Consistent marginals for the spin-½ XXZ chain with a field along x and a three-spin term

Each site n ∈ ℤ has a spin Sₙ of length ½ (ħ = 1), and

H = Σₙ [SˣₙSˣₙ₊₁ + SʸₙSʸₙ₊₁ + 0.5 SᶻₙSᶻₙ₊₁ − 1.5 Sˣₙ + 2 (SˣₙSᶻₙ₊₁Sˣₙ₊₂ + SʸₙSᶻₙ₊₁Sʸₙ₊₂)].

Bound the ground-state energy per site, e, by requiring a cluster's density matrix to look translation invariant.

Gaps and percentages come from the printed, rounded numbers, unless stated otherwise.

On S₁S₂S₃, sharing each term equally among its copies gives

K = (1/2) (Sˣ₁Sˣ₂ + Sʸ₁Sʸ₂ + Sˣ₂Sˣ₃ + Sʸ₂Sʸ₃) + (1/4) (Sᶻ₁Sᶻ₂ + Sᶻ₂Sᶻ₃) − (1/2) (Sˣ₁ + Sˣ₂ + Sˣ₃) + 2 (Sˣ₁Sᶻ₂Sˣ₃ + Sʸ₁Sᶻ₂Sʸ₃),

whose translates add up to H. The lowest of the 8 levels of K is −0.8982. So e ≥ −0.899 (bounds are verified and rounded outwards). Averaged over translations, the true state has the same reduced density matrix (marginal) on S₁S₂ and S₂S₃, and minimizing ⟨K⟩ under that condition raises the bound to −0.763. To see what matters, each row below requires one more operator to have the same mean on all its copies in the cluster. Each was picked for its gain and simplicity, from up to 13 tried at that step.

operator | copies' means in the previous optimal density matrix | e ≥ | part of the full gain so far | lost if only this row is dropped (from unrounded values)
Sˣₙ | 0.36, −0.04, 0.36 | −0.822 | 57% | 30%
SᶻₙSˣₙ₊₁ | 0.03, −0.11 | −0.768 | 96% | 13%
Sᶻₙ | −0.12, −0.22, −0.03 | −0.763 | 100% | 3%

The multipliers of these conditions add terms that cancel between translates. Rounded, they give the certificate

K′ = 0.5 (Sˣ₁Sˣ₂ + Sʸ₁Sʸ₂) + 0.5 (Sˣ₂Sˣ₃ + Sʸ₂Sʸ₃) + 0.25 Sᶻ₁Sᶻ₂ + 0.25 Sᶻ₂Sᶻ₃ − 0.25 Sˣ₁ − 0.75 Sˣ₂ − 0.5 Sˣ₃ + 2 (Sˣ₁Sᶻ₂Sˣ₃ + Sʸ₁Sᶻ₂Sʸ₃) + 0.5 Sᶻ₁Sˣ₂ − 0.5 Sᶻ₂Sˣ₃.

The multiplier of Sᶻₙ rounds to zero. The lowest of the 8 levels of K′ is −0.7721. So e ≥ −0.773. The last row's −0.763 uses the multipliers before rounding, in a separate certificate.

On S₁…S₄, equal shares give −0.7498, and equal marginals on S₁S₂S₃ and S₂S₃S₄ give −0.6629.

operator | copies' means in the previous optimal density matrix | e ≥ | part of the full gain so far | lost if only this row is dropped (from unrounded values)
SᶻₙSˣₙ₊₁ | 0.16, −0.14, −0.12 | −0.7125 | 43% | 7%
Sˣₙ | 0.38, 0.13, 0.05, 0.30 | −0.6693 | 93% | 55%
SˣₙSᶻₙ₊₁ | −0.07, −0.05, 0.01 | −0.6629 | 100% | 7%

Rounded, the multipliers of these conditions give

K″ = 0.3 (Sˣ₁Sˣ₂ + Sʸ₁Sʸ₂) + 0.4 (Sˣ₂Sˣ₃ + Sʸ₂Sʸ₃) + 0.3 (Sˣ₃Sˣ₄ + Sʸ₃Sʸ₄) + 0.2 Sᶻ₁Sᶻ₂ + 0.1 Sᶻ₂Sᶻ₃ + 0.2 Sᶻ₃Sᶻ₄ − 0.2 Sˣ₁ − 0.55 Sˣ₂ − 0.55 Sˣ₃ − 0.2 Sˣ₄ + Sˣ₁Sᶻ₂Sˣ₃ + Sʸ₁Sᶻ₂Sʸ₃ + Sˣ₂Sᶻ₃Sˣ₄ + Sʸ₂Sᶻ₃Sʸ₄ + 0.2 Sᶻ₁Sˣ₂ − 0.2 Sᶻ₃Sˣ₄ − 0.2 Sˣ₁Sᶻ₂ + 0.2 Sˣ₃Sᶻ₄.

The lowest of the 16 levels of K″ is −0.66361. So e ≥ −0.6637. The last row's −0.6629 uses the multipliers before rounding, in a separate certificate.

Matrix-product states of bond dimension χ give e ≤ −0.595 (χ = 2), −0.6070 (χ = 4), −0.6091 (χ = 8), −0.6096 (χ = 16) and −0.6097 (χ = 32). The best product state found has −0.5665, so the correlation energy is about 0.0432. The table's three lower bounds impose no condition, equal means for the terms of H, and equal marginals. The gap from the third to −0.6097 is given relative to the correlation energy.

cluster | states | no condition | terms of H | marginals | gap | time
S₁S₂S₃ | 8 | −0.899 | −0.822 | −0.763 | 355% | 0.4 s
S₁…S₄ | 16 | −0.7498 | −0.730 | −0.6629 | 123% | 0.03 s
S₁…S₅ | 32 | −0.722 | −0.665 | −0.630 | 47% | 0.04 s
S₁…S₆ | 64 | −0.681 | −0.643 | −0.6176 | 18% | 0.2 s
S₁…S₇ | 128 | −0.682 | −0.636 | −0.6150 | 12% | 3 s

Hence −0.6150 ≤ e ≤ −0.6097. The lower bound comes from the marginals on S₁…S₇, by a separate certificate that is not printed. On S₁…S₇, operators outside H close 80% of the gap left at −0.636.

uncertified mean | optimum on 3 spins | on 7 | trial state
SˣₙSˣₙ₊₁ + SʸₙSʸₙ₊₁ | −0.318 | −0.123 | −0.088
SᶻₙSᶻₙ₊₁ | −0.098 | −0.064 | −0.052
Sˣₙ | 0.073 | 0.229 | 0.255
SˣₙSᶻₙ₊₁Sˣₙ₊₂ + SʸₙSᶻₙ₊₁Sʸₙ₊₂ | −0.143 | −0.058 | −0.056
SᶻₙSˣₙ₊₁ | −0.030 | −0.053 | −0.053
Sᶻₙ | −0.149 | −0.128 | −0.129

The optimum has entropy under 0.01 bits on S₁S₂S₃ but 0.92 on S₁S₂, a drop that no translation-invariant state can have. On S₁…S₇ the drop is 0.26 bits.

With coefficient g on O = SˣₙSᶻₙ₊₁Sˣₙ₊₂ + SʸₙSᶻₙ₊₁Sʸₙ₊₂, equal marginals within S₁…S₆ and freshly optimized trial states with χ ≤ 16 give:

g | e ≥ | e ≤ | product state | gap | ⟨O⟩ at the optimum | in the trial state
0.5 | −0.5559 | −0.5507 | −0.5338 | 31% | −0.019 | −0.018
1 | −0.5697 | −0.5639 | −0.5412 | 26% | −0.035 | −0.034
2 | −0.6176 | −0.6096 | −0.5665 | 19% | −0.059 | −0.056
3 | −0.704 | −0.680 | −0.603 | 31% | −0.124 | −0.096
4 | −0.842 | −0.791 | −0.658 | 38% | −0.147 | −0.123